Which rows of the Q and G conditions a lower bound can do without

Example 1: thioacrolein with its C1–C2 bond stretched to 2.80 Å, in 6-31G

Thioacrolein (C₃H₄S, SMILES C=CC=S, with its heavy atoms numbered from the left), with its C1–C2 bond stretched from 1.34 to 2.80 Å. Its nuclei are fixed at these points, in Å:
C1 −0.459 −3.385 0
C2 0.506 −0.757 0
C3 −0.354 0.385 0
S 0.188 1.92 0
H5 0.203 −4.234 0
H6 −1.516 −3.595 0
H7 1.569 −0.554 0
H8 −1.425 0.202 0
We keep 22 electrons in 40 localized RHF/6-31G orbitals, and freeze 16 core electrons. Filled in Hartree–Fock: 1 = sp(C1), 2 = σ(C1–H5), 3 = σ(C1–H6), 4 = σ(C2–C3), 5 = πz(C2–C3), 6 = σ(C2–H7), 7 = σ(C3–S), 8 = πz(C3–S), 9 = σ(C3–H8), 10 = s(S), 11 = p(S). Empty: 12 = pz(C1), 13 = σ*(C1–H5), 14 = σ*(C1–H6), 15 = p(C2), 16 = σ*(C2–C3), 17 = πz*(C2–C3–S), 18 = σ*(C2–H7), 19 = σ*(C3–S), 20 = σ*(C3–H8). Outer (empty, and beyond the valence shells): 21–24 = s, px, py, pz on C1; 25–28 = s, px, py, pz on C2; 29–32 = s, px, py, pz on C3; 33–36 = s, px, py, pz on S; 37 = s on H5; 38 = s on H6; 39 = s on H7; 40 = s on H8.

H is the Hamiltonian in these orbitals, defined by its integrals rounded to doubles, and E₀ is its lowest singlet energy, in this finite basis and not the continuum. Energies are in millihartree, measured from the Hartree–Fock energy, rounded to −513.00167 hartree. Hartree–Fock means the solution that our iterations reach, which need not be the lowest. Bounds are proved, rounding errors included, and other numbers are only computed. The bounds are rounded outwards, and the windows between them come from the printed numbers, as do percentages. A solve can stop short of its optimum, usually by under 0.1 millihartree, so two solves of the same program can differ slightly.

A lower bound L comes from a semidefinite program that writes H − L as a sum of squares, plus terms that vanish at this electron number and spin. The P, Q and G conditions supply the squares O†O in which O is a sum of terms a_p a_q (P), of terms a†_p a†_q (Q), or of terms a†_p a_q and a constant (G). The dual program minimizes the energy over one- and two-electron density matrices that give the vanishing terms a zero mean and no allowed square a negative one. No real state need have these relaxed density matrices. A square's mean is a quadratic form in its coefficients, so each condition says that this form's matrix has no negative eigenvalue. To write it, we normal-order the terms with respect to Hartree–Fock, and count distinct products of spin-orbital operators as orthonormal.

An upper bound comes from a trial state, for which we try two or more choices of orbitals and starting point, suggested by a rough solve of a larger program that also has squares of cubic operators, and keep the most promising. Apart from the bound, we compute the state's second-order perturbation correction, from a random sample of its terms if there are too many to sum.

A selected-CI trial state of about 500,000 determinants in natural orbitals gives E₀ ≤ −427.8, and second-order perturbation theory would lower its energy by 30.9. P, Q and G give E₀ ≥ −611.2, so the window between the bounds is 183.4 wide.

Each of P, Q and G splits into blocks by the spin of O, with a row for each of its orthonormal two-operator terms. The table describes an optimal certificate. A block's weight is the sum of its squared coefficients, its rank counts the orthogonal squares that weigh over 1 millihartree, and its slack is the mean of its squares in the trial state. A spin multiplet of squares counts once in the rank, and in full in the weight.
block | rows | rank | weight | slack
singlet P | 820 | 400 | 20000 | 19.9
triplet P | 780 | 296 | 36000 | 11.6
singlet Q | 820 | 37 | 2400 | 14.1
triplet Q | 780 | 7 | 130 | 0.7
singlet G | 1600 | 297 | 39000 | 103.9
triplet G | 1600 | 173 | 19000 | 33.0

We now remove rows from Q and G, to make the program smaller. We sort the orbitals into classes: c = 1, 5, 8, 12, 15 (most correlated, with an occupation in the trial state more than 0.3 from Hartree–Fock's); f = 2–4, 6, 7, 9–11 (other filled); e = 13, 14, 16–20 (other empty valence); o = 21–40 (outer). The rows c†o of G are the terms a†_p a_q with p in c and q in o, the rows c†o† of Q are the terms a†_p a†_q, and ∗ is any orbital. Each round tries several removals, solves each roughly to find its loss, and keeps the one that loses least per row. We then solve that one accurately, so its bound can differ a little from what the loss suggests. Before solving, we find the rows' weight in the present certificate, and their deletion cost: the mean that the squares would have at the relaxed density matrices, where they now vanish, if we just deleted those terms.

A round's candidates are all such sets of rows, each within one block, that hold over 3.5% of the rows left in Q and G, counting as one any that would remove the same pairs of orbitals from the same block. With P, Q and G alone, we pass over any candidate that has 30% or more of the weight that Q and G began with. If we have more than eight to choose from, we try the four with the lowest value of (deletion cost + 0.01 × weight + 0.3)/rows^1.5, and four others at random. We leave out of the tables any whose solve doesn't converge. We stop after 11 rounds, or sooner if our losses reach half the window of P, Q and G, or if a round has fewer than four removals to compare.

Round 1, with 4800 rows of Q and G. We try 8 of the 32 candidates.
removal | rows | weight | deletion cost
(a) c†∗† from triplet Q | 185 | 59 | 0.21
(b) e†∗† from triplet Q | 252 | 77 | 0.32
(c) o†o† from triplet Q | 190 | 0.0 | 0.00
(d) o†∗† from triplet Q | 590 | 3.4 | 0.08
(e) ∗†∗† from triplet Q | 780 | 130 | 0.00
(f) ∗†f from singlet G | 320 | 4100 | 330
(g) o†o from triplet G | 400 | 1900 | 3.0
(h) ∗†o from triplet G | 800 | 13000 | 22.7
Losses (here and below, from the unrounded bounds), smallest first: (c) 0.01, (d) 0.06, (b) 0.12, (a) 0.14, (e) 0.14, (g) 5.2, (h) 42.1, (f) 7370.
We remove (c), which leaves E₀ ≥ −611.2, a window of 183.4.

Round 2, with 4610 rows of Q and G. We try 8 of the 31 candidates.
removal | rows | weight | deletion cost
(a) e†∗† from singlet Q | 259 | 130 | 30.1
(b) o†o† from singlet Q | 210 | 5.9 | 5.9
(c) f†∗† from triplet Q | 284 | 110 | 0.57
(d) e†∗† from triplet Q | 252 | 76 | 0.31
(e) o†∗† from triplet Q | 400 | 3.3 | 0.07
(f) ∗†∗† from triplet Q | 590 | 130 | 0.00
(g) c†∗ from singlet G | 200 | 7300 | 161
(h) o†o from singlet G | 400 | 4400 | 31.0
Losses, smallest first: (e) 0.05, (d) 0.11, (c) 0.13, (f) 0.13, (b) 5.9, (a) 23.1, (g) 4090, (h) 5110.
We remove (e), which leaves E₀ ≥ −611.2, a window of 183.4.

Round 3, with 4210 rows of Q and G. We try 8 of the 32 candidates.
removal | rows | weight | deletion cost
(a) f†o† from singlet Q | 160 | 32 | 0.72
(b) o†∗† from singlet Q | 610 | 49 | 11.6
(c) ∗†∗† from singlet Q | 820 | 2500 | 0.00
(d) ∗†∗† from triplet Q | 190 | 67 | 0.00
(e) o†f from singlet G | 160 | 48 | 46.6
(f) ∗†f from singlet G | 320 | 4100 | 328
(g) ∗†c from triplet G | 200 | 650 | 29.3
(h) ∗†f from triplet G | 320 | 1800 | 50.2
Losses, smallest first: (d) 0.08, (a) 1.7, (b) 11.0, (g) 28.2, (c) 37.8, (h) 55.5, (e) 148, (f) 7630.
We remove (d), which leaves E₀ ≥ −611.3, a window of 183.5.

Round 4, with 4020 rows of Q and G. We try 8 of the 31 candidates.
removal | rows | weight | deletion cost
(a) f†o† from singlet Q | 160 | 33 | 0.73
(b) f†∗† from singlet Q | 292 | 2200 | 33.1
(c) o†∗† from singlet Q | 610 | 49 | 11.6
(d) ∗†∗† from singlet Q | 820 | 2500 | 0.00
(e) f†o from singlet G | 160 | 11000 | 39.2
(f) o†∗ from singlet G | 800 | 4700 | 122
(g) ∗†c from singlet G | 200 | 2800 | 214
(h) o†∗ from triplet G | 800 | 2000 | 16.6
Losses, smallest first: (a) 1.7, (c) 11.0, (h) 24.7, (b) 35.4, (d) 38.6, (e) 340, (g) 5470, (f) 5810.
We remove (a), which leaves E₀ ≥ −613.0, a window of 185.2.

Round 5, with 3860 rows of Q and G. We try 8 of the 34 candidates.
removal | rows | weight | deletion cost
(a) o†o† from singlet Q | 210 | 5.2 | 5.1
(b) o†∗† from singlet Q | 450 | 15 | 9.9
(c) ∗†∗† from singlet Q | 660 | 2200 | 0.00
(d) f†o from singlet G | 160 | 11000 | 40.2
(e) e†∗ from triplet G | 280 | 2800 | 46.7
(f) o†f from triplet G | 160 | 10 | 9.8
(g) o†∗ from triplet G | 800 | 2000 | 17.2
(h) ∗†o from triplet G | 800 | 13000 | 24.3
Losses, smallest first: (a) 5.2, (f) 6.5, (b) 9.3, (g) 25.5, (c) 37.0, (h) 46.1, (e) 47.7, (d) 342.
We remove (b), which leaves E₀ ≥ −622.3, a window of 194.5.

Round 6, with 3410 rows of Q and G. We try 8 of the 30 candidates.
removal | rows | weight | deletion cost
(a) ∗†∗† from singlet Q | 210 | 1100 | 0.00
(b) c†∗ from singlet G | 200 | 7300 | 165
(c) o†f from triplet G | 160 | 13 | 12.9
(d) o†e from triplet G | 140 | 140 | 3.8
(e) o†o from triplet G | 400 | 2100 | 3.5
(f) o†∗ from triplet G | 800 | 2200 | 21.3
(g) ∗†e from triplet G | 280 | 4100 | 62.3
(h) ∗†o from triplet G | 800 | 15000 | 29.4
Losses, smallest first: (d) 2.4, (e) 6.2, (c) 8.7, (a) 27.7, (f) 34.1, (h) 59.2, (g) 60.0, (b) 6140.
We remove (e), which leaves E₀ ≥ −628.4, a window of 200.6.

Round 7, with 3010 rows of Q and G. We try 8 of the 30 candidates.
removal | rows | weight | deletion cost
(a) ∗†∗† from singlet Q | 210 | 1100 | 0.00
(b) o†e from singlet G | 140 | 240 | 8.5
(c) o†o from singlet G | 400 | 4200 | 33.6
(d) c†∗ from triplet G | 200 | 2600 | 27.8
(e) o†f from triplet G | 160 | 17 | 16.2
(f) o†e from triplet G | 140 | 88 | 2.6
(g) o†∗ from triplet G | 400 | 110 | 22.7
(h) ∗†e from triplet G | 280 | 4100 | 62.7
Losses, smallest first: (f) 2.2, (e) 18.8, (a) 27.5, (g) 27.9, (b) 31.9, (d) 40.9, (h) 61.2, (c) 6130.
We remove (f), which leaves E₀ ≥ −630.7, a window of 202.9.

Round 8, with 2870 rows of Q and G. We try 8 of the 29 candidates.
removal | rows | weight | deletion cost
(a) ∗†∗† from singlet Q | 210 | 1100 | 0.00
(b) c†∗ from singlet G | 200 | 7200 | 165
(c) o†f from singlet G | 160 | 55 | 52.9
(d) o†e from singlet G | 140 | 250 | 9.0
(e) o†∗ from singlet G | 800 | 4500 | 135
(f) ∗†c from singlet G | 200 | 3000 | 217
(g) o†∗ from triplet G | 260 | 26 | 21.5
(h) ∗†c from triplet G | 200 | 740 | 32.5
Losses, smallest first: (g) 25.7, (a) 27.6, (d) 33.2, (h) 37.8, (c) 167, (f) 5700, (b) 6190, (e) 7710.
We remove (g), which leaves E₀ ≥ −656.4, a window of 228.6.

Round 9, with 2610 rows of Q and G. We try 8 of the 30 candidates.
removal | rows | weight | deletion cost
(a) ∗†∗† from singlet Q | 210 | 1100 | 0.00
(b) c†∗ from singlet G | 200 | 7100 | 167
(c) o†c from singlet G | 100 | 86 | 43.8
(d) o†e from singlet G | 140 | 310 | 10.3
(e) o†o from singlet G | 400 | 3700 | 30.6
(f) f†∗ from triplet G | 320 | 9900 | 59.3
(g) ∗†f from triplet G | 160 | 1500 | 46.1
(h) ∗†∗ from triplet G | 800 | 14000 | 0.00
Losses, smallest first: (a) 26.3, (d) 30.7, (g) 60.3, (f) 75.7, (h) 93.7, (c) 115, (b) 6320, (e) 7310.
We remove (h), which leaves E₀ ≥ −750.0, a window of 322.2.

In all, removing 62% of the rows of Q and G has taken the window from 183.4 to 322.2.

Example 2: ethanethiol with its C2–S bond stretched to 2.10 Å, in 6-31G

The definitions and methods carry over from above, with every symbol now referring to this example.

Ethanethiol (C₂H₆S, SMILES CCS, with its heavy atoms numbered from the left), with its C2–S bond stretched from 1.83 to 2.10 Å. Its nuclei are fixed at these points, in Å:
C1 0.041 0.303 −1.739
C2 −0.101 −0.715 −0.625
S 0.09 0.156 1.276
H4 0.993 0.823 −1.658
H5 −0.004 −0.197 −2.704
H6 −0.76 1.039 −1.693
H7 0.695 −1.458 −0.666
H8 −1.064 −1.224 −0.664
H9 −0.934 0.997 1.147
We keep 20 electrons in 36 localized RHF/6-31G orbitals, and freeze 14 core electrons. Filled in Hartree–Fock: 1 = σ(C1–C2), 2 = σ(C1–H4), 3 = σ(C1–H5), 4 = σ(C1–H6), 5 = σ(C2–S), 6 = σ(C2–H7), 7 = σ(C2–H8), 8 = sp(S), 9 = p(S), 10 = σ(S–H9). Empty: 11 = σ*(C1–C2), 12 = σ*(C1–H4), 13 = σ*(C1–H5), 14 = σ*(C1–H6), 15 = σ*(C2–S), 16 = σ*(C2–H7), 17 = σ*(C2–H8), 18 = σ*(S–H9). Outer (empty, and beyond the valence shells): 19–22 = s, px, py, pz on C1; 23–26 = s, px, py, pz on C2; 27–30 = s, px, py, pz on S; 31 = s on H4; 32 = s on H5; 33 = s on H6; 34 = s on H7; 35 = s on H8; 36 = s on H9.

Energies are in millihartree, measured from the Hartree–Fock energy, rounded to −476.65627 hartree.

A selected-CI trial state of about 1 million determinants in localized orbitals gives E₀ ≤ −283.8, and second-order perturbation theory would lower its energy by 5.8. P, Q and G give E₀ ≥ −382.6, so the window between the bounds is 98.8 wide.

The table describes an optimal certificate.
block | rows | rank | weight | slack
singlet P | 666 | 330 | 18000 | 9.6
triplet P | 630 | 246 | 34000 | 10.6
singlet Q | 666 | 29 | 2400 | 6.7
triplet Q | 630 | 2 | 100 | 0.3
singlet G | 1296 | 257 | 36000 | 54.5
triplet G | 1296 | 153 | 18000 | 17.0

We now remove rows from Q and G, to make the program smaller. We sort the orbitals into classes: n = 8, 9 (filled, on one atom); f = 1–7, 10 (other filled); e = 11–36 (empty). The rows n†e of G are the terms a†_p a_q with p in n and q in e, the rows n†e† of Q are the terms a†_p a†_q, and ∗ is any orbital.

Round 1, with 3888 rows of Q and G. We try 8 of the 26 candidates.
removal | rows | weight | deletion cost
(a) f†∗† from triplet Q | 252 | 87 | 0.15
(b) e†e† from triplet Q | 325 | 0.0 | 0.01
(c) e†∗† from triplet Q | 585 | 100 | 0.00
(d) ∗†∗† from triplet Q | 630 | 100 | 0.00
(e) e†e from singlet G | 676 | 9300 | 98.5
(f) ∗†f from singlet G | 288 | 4000 | 310
(g) f†e from triplet G | 208 | 10000 | 48.9
(h) e†∗ from triplet G | 936 | 4600 | 57.5
Losses (here and below, from the unrounded bounds), smallest first: (b) 0.00, (a) 0.04, (c) 0.04, (d) 0.04, (g) 17.3, (h) 55.4, (f) 4750, (e) 7140.
We remove (b), which leaves E₀ ≥ −382.6, a window of 98.8.

Round 2, with 3563 rows of Q and G. We try 8 of the 25 candidates.
removal | rows | weight | deletion cost
(a) e†∗† from singlet Q | 611 | 130 | 36.0
(b) f†e† from triplet Q | 208 | 77 | 0.13
(c) f†∗† from triplet Q | 252 | 77 | 0.13
(d) e†∗† from triplet Q | 260 | 92 | 0.00
(e) ∗†∗† from triplet Q | 305 | 93 | 0.00
(f) e†e from singlet G | 676 | 9300 | 97.2
(g) f†e from triplet G | 208 | 10000 | 48.9
(h) e†e from triplet G | 676 | 4500 | 6.4
Losses, smallest first: (e) 0.05, (b) 0.05, (c) 0.05, (d) 0.05, (h) 13.8, (a) 15.5, (g) 17.3, (f) 7150.
We remove (e), which leaves E₀ ≥ −382.7, a window of 98.9.

Round 3, with 3258 rows of Q and G. We try 8 of the 21 candidates.
removal | rows | weight | deletion cost
(a) f†e† from singlet Q | 208 | 59 | 0.64
(b) e†∗† from singlet Q | 611 | 130 | 36.2
(c) ∗†∗† from singlet Q | 666 | 2400 | 0.00
(d) f†e from triplet G | 208 | 10000 | 48.8
(e) f†∗ from triplet G | 288 | 12000 | 55.1
(f) e†f from triplet G | 208 | 49 | 47.9
(g) e†e from triplet G | 676 | 4600 | 6.5
(h) ∗†f from triplet G | 288 | 1700 | 53.2
Losses, smallest first: (a) 2.7, (g) 15.2, (b) 15.8, (f) 16.7, (c) 17.1, (d) 17.3, (h) 52.9, (e) 57.8.
We remove (a), which leaves E₀ ≥ −385.3, a window of 101.5.

Round 4, with 3050 rows of Q and G. We try 8 of the 19 candidates.
removal | rows | weight | deletion cost
(a) e†∗† from singlet Q | 403 | 61 | 32.8
(b) ∗†∗† from singlet Q | 458 | 2000 | 0.00
(c) e†f from singlet G | 208 | 220 | 222
(d) e†e from singlet G | 676 | 9600 | 101
(e) e†∗ from singlet G | 936 | 9900 | 349
(f) e†e from triplet G | 676 | 4800 | 6.7
(g) e†∗ from triplet G | 936 | 4900 | 58.6
(h) ∗†e from triplet G | 936 | 16000 | 59.6
Losses, smallest first: (a) 13.1, (b) 14.4, (f) 16.4, (g) 62.6, (h) 71.4, (c) 1200, (d) 7340, (e) 8210.
We remove (f), which leaves E₀ ≥ −401.7, a window of 117.9.

Round 5, with 2374 rows of Q and G. We try 8 of the 18 candidates.
removal | rows | weight | deletion cost
(a) e†e† from singlet Q | 351 | 38 | 37.3
(b) e†∗† from singlet Q | 403 | 78 | 38.3
(c) ∗†∗† from singlet Q | 458 | 2100 | 0.00
(d) e†f from singlet G | 208 | 230 | 230
(e) e†e from singlet G | 676 | 8300 | 88.4
(f) f†e from triplet G | 208 | 13000 | 65.5
(g) f†∗ from triplet G | 288 | 15000 | 66.8
(h) e†f from triplet G | 208 | 66 | 64.3
Losses, smallest first: (a) 19.5, (b) 20.0, (c) 22.4, (h) 42.8, (f) 50.7, (g) 81.9, (d) 1270, (e) 8780.
We remove (c), which leaves E₀ ≥ −424.1, a window of 140.3.

Round 6, with 1916 rows of Q and G. We try 8 of the 19 candidates.
removal | rows | weight | deletion cost
(a) e†f from singlet G | 208 | 240 | 241
(b) e†e from singlet G | 676 | 9800 | 104
(c) e†∗ from singlet G | 936 | 10000 | 373
(d) f†e from triplet G | 208 | 15000 | 85.0
(e) e†f from triplet G | 208 | 87 | 84.3
(f) e†∗ from triplet G | 260 | 98 | 94.8
(g) ∗†n from triplet G | 72 | 240 | 11.9
(h) ∗†f from triplet G | 288 | 1200 | 85.8
Losses, smallest first: (g) 16.9, (e) 82.0, (h) 90.8, (d) 91.1, (f) 91.1, (a) 1280, (b) 10400, (c) 11500.
We remove (g), which leaves E₀ ≥ −441.0, a window of 157.2.

In all, removing 53% of the rows of Q and G has taken the window from 98.8 to 157.2.

Example 3: ethanethiol, in 3-21G

The definitions and methods carry over from above, with every symbol now referring to this example.

Ethanethiol (C₂H₆S, SMILES CCS, with its heavy atoms numbered from the left). Its nuclei are fixed at these points, in Å:
C1 0.053 0.359 −1.616
C2 −0.089 −0.659 −0.503
S 0.077 0.1 1.154
H4 1.005 0.879 −1.536
H5 0.009 −0.141 −2.582
H6 −0.747 1.095 −1.57
H7 0.707 −1.402 −0.544
H8 −1.052 −1.168 −0.541
H9 −0.947 0.941 1.025
We keep 20 electrons in 36 localized RHF/3-21G orbitals, and freeze 14 core electrons. Filled in Hartree–Fock: 1 = σ(C1–C2), 2 = σ(C1–H4), 3 = σ(C1–H5), 4 = σ(C1–H6), 5 = σ(C2–S), 6 = σ(C2–H7), 7 = σ(C2–H8), 8 = sp(S), 9 = p(S), 10 = σ(S–H9). Empty: 11 = σ*(C1–C2), 12 = σ*(C1–H4), 13 = σ*(C1–H5), 14 = σ*(C1–H6), 15 = σ*(C2–S), 16 = σ*(C2–H7), 17 = σ*(C2–H8), 18 = σ*(S–H9). Outer (empty, and beyond the valence shells): 19–22 = s, px, py, pz on C1; 23–26 = s, px, py, pz on C2; 27–30 = s, px, py, pz on S; 31 = s on H4; 32 = s on H5; 33 = s on H6; 34 = s on H7; 35 = s on H8; 36 = s on H9.

Energies are in millihartree, measured from the Hartree–Fock energy, rounded to −474.34549 hartree.

The T2′ condition supplies (C + u)†(C + u) + (C + v)(C + v)†, whose three-body parts cancel. Here C is a sum of cubic terms a†_p a_q a_r, and u and v are sums of single annihilators. We use the doublet part of T2′, in which C has spin ½ and is a sum of terms E_pq a_r, where E_pq = a†_p↑ a_q↑ + a†_p↓ a_q↓.

A selected-CI trial state of about 1.8 million determinants in localized orbitals gives E₀ ≤ −281.2, and second-order perturbation theory would lower its energy by 4.5. P, Q and G give E₀ ≥ −379.5, so the window between the bounds is 98.3 wide.

We also impose T2′ on the 5832 index triples pqr with no outer index, and keep it throughout this search. Then E₀ ≥ −349.7, a window of 68.5.

The table describes an optimal certificate, apart from its T2′ squares. With T2′, the ranks can depend on how many squares our solver starts with, and need not be what the optimum requires.
block | rows | rank | weight | slack
singlet P | 666 | 316 | 16000 | 4.5
triplet P | 630 | 251 | 41000 | 8.2
singlet Q | 666 | 19 | 2900 | 4.0
triplet Q | 630 | 1 | 9.0 | 0.0
singlet G | 1296 | 216 | 34000 | 28.7
triplet G | 1296 | 113 | 13000 | 5.3

We now remove rows from Q and G, to make the program smaller. We sort the orbitals into classes: n = 8, 9 (filled, on one atom); f = 1–7, 10 (other filled); e = 11–36 (empty). The rows n†e of G are the terms a†_p a_q with p in n and q in e, the rows n†e† of Q are the terms a†_p a†_q, and ∗ is any orbital.

Round 1, with 3888 rows of Q and G. We try 8 of the 26 candidates.
removal | rows | weight | deletion cost
(a) e†e† from singlet Q | 351 | 31 | 30.3
(b) f†∗† from triplet Q | 252 | 4.1 | 0.01
(c) e†e† from triplet Q | 325 | 0.0 | 0.01
(d) e†∗† from triplet Q | 585 | 0.0 | 0.01
(e) ∗†∗† from triplet Q | 630 | 9.0 | 0.00
(f) ∗†f from singlet G | 288 | 2700 | 239
(g) f†∗ from triplet G | 288 | 10000 | 27.2
(h) e†e from triplet G | 676 | 1700 | 1.9
Losses (here and below, from the unrounded bounds), smallest first: (e) 0.00, (b) 0.00, (c) 0.00, (d) 0.00, (h) 3.0, (a) 6.9, (g) 11.9, (f) 616.
We remove (e), which leaves E₀ ≥ −349.7, a window of 68.5.

Round 2, with 3258 rows of Q and G. We try 8 of the 21 candidates.
removal | rows | weight | deletion cost
(a) f†e† from singlet Q | 208 | 24 | 0.27
(b) f†∗† from singlet Q | 260 | 2300 | 25.2
(c) e†e† from singlet Q | 351 | 31 | 30.3
(d) e†∗† from singlet Q | 611 | 68 | 30.7
(e) ∗†∗† from singlet Q | 666 | 2900 | 0.00
(f) e†∗ from singlet G | 936 | 6900 | 280
(g) e†e from triplet G | 676 | 1700 | 1.9
(h) e†∗ from triplet G | 936 | 1700 | 31.3
Losses, smallest first: (a) 0.51, (g) 3.0, (b) 5.5, (c) 6.9, (d) 6.9, (e) 7.0, (h) 20.8, (f) 2490.
We remove (a), which leaves E₀ ≥ −350.2, a window of 69.0.

Round 3, with 3050 rows of Q and G. We try 8 of the 19 candidates.
removal | rows | weight | deletion cost
(a) e†∗† from singlet Q | 403 | 41 | 29.4
(b) ∗†∗† from singlet Q | 458 | 2700 | 0.00
(c) f†∗ from singlet G | 288 | 24000 | 241
(d) e†e from singlet G | 676 | 6600 | 66.8
(e) ∗†∗ from singlet G | 1296 | 34000 | 0.64
(f) e†e from triplet G | 676 | 1700 | 1.9
(g) e†∗ from triplet G | 936 | 1700 | 31.9
(h) ∗†∗ from triplet G | 1296 | 14000 | 0.00
Losses, smallest first: (f) 3.0, (a) 6.4, (b) 6.5, (g) 21.0, (h) 22.6, (c) 898, (d) 2440, (e) 2880.
We remove (f), which leaves E₀ ≥ −353.2, a window of 72.0.

Round 4, with 2374 rows of Q and G. We try 8 of the 18 candidates.
removal | rows | weight | deletion cost
(a) e†e† from singlet Q | 351 | 31 | 30.9
(b) e†∗† from singlet Q | 403 | 44 | 31.1
(c) ∗†∗† from singlet Q | 458 | 2800 | 0.00
(d) f†e from singlet G | 208 | 21000 | 185
(e) e†f from singlet G | 208 | 190 | 188
(f) f†∗ from triplet G | 288 | 11000 | 27.3
(g) e†f from triplet G | 208 | 28 | 27.6
(h) ∗†f from triplet G | 288 | 74 | 27.8
Losses, smallest first: (a) 7.2, (c) 7.3, (b) 7.3, (g) 15.9, (h) 16.0, (f) 17.6, (e) 346, (d) 459.
We remove (c), which leaves E₀ ≥ −360.5, a window of 79.3.

Round 5, with 1916 rows of Q and G. We try 8 of the 19 candidates.
removal | rows | weight | deletion cost
(a) e†f from singlet G | 208 | 190 | 193
(b) e†e from singlet G | 676 | 7100 | 76.9
(c) ∗†n from singlet G | 72 | 770 | 46.7
(d) ∗†e from singlet G | 936 | 33000 | 291
(e) ∗†∗ from singlet G | 1296 | 37000 | 0.67
(f) e†∗ from triplet G | 260 | 46 | 45.0
(g) ∗†f from triplet G | 288 | 77 | 38.2
(h) ∗†∗ from triplet G | 620 | 16000 | 0.00
Losses, smallest first: (g) 24.2, (f) 28.3, (h) 30.4, (c) 87.1, (a) 347, (b) 3640, (d) 4190, (e) 4470.
We remove (h), which leaves E₀ ≥ −390.9, a window of 109.7.

Round 6, with 1296 rows of Q and G. We try 8 of the 13 candidates.
removal | rows | weight | deletion cost
(a) n†e from singlet G | 52 | 3200 | 24.6
(b) n†∗ from singlet G | 72 | 3800 | 38.2
(c) f†e from singlet G | 208 | 20000 | 204
(d) e†e from singlet G | 676 | 8300 | 54.8
(e) e†∗ from singlet G | 936 | 8500 | 292
(f) ∗†f from singlet G | 288 | 2400 | 245
(g) ∗†e from singlet G | 936 | 31000 | 284
(h) ∗†∗ from singlet G | 1296 | 34000 | 0.59
Losses, smallest first: (a) 110, (b) 122, (c) 501, (f) 2060, (d) 4860, (g) 5400, (e) 5420, (h) 5800.
We remove (b), which leaves E₀ ≥ −513.0, a window of 231.8.

In all, removing 69% of the rows of Q and G has taken the window from 68.5 to 231.8.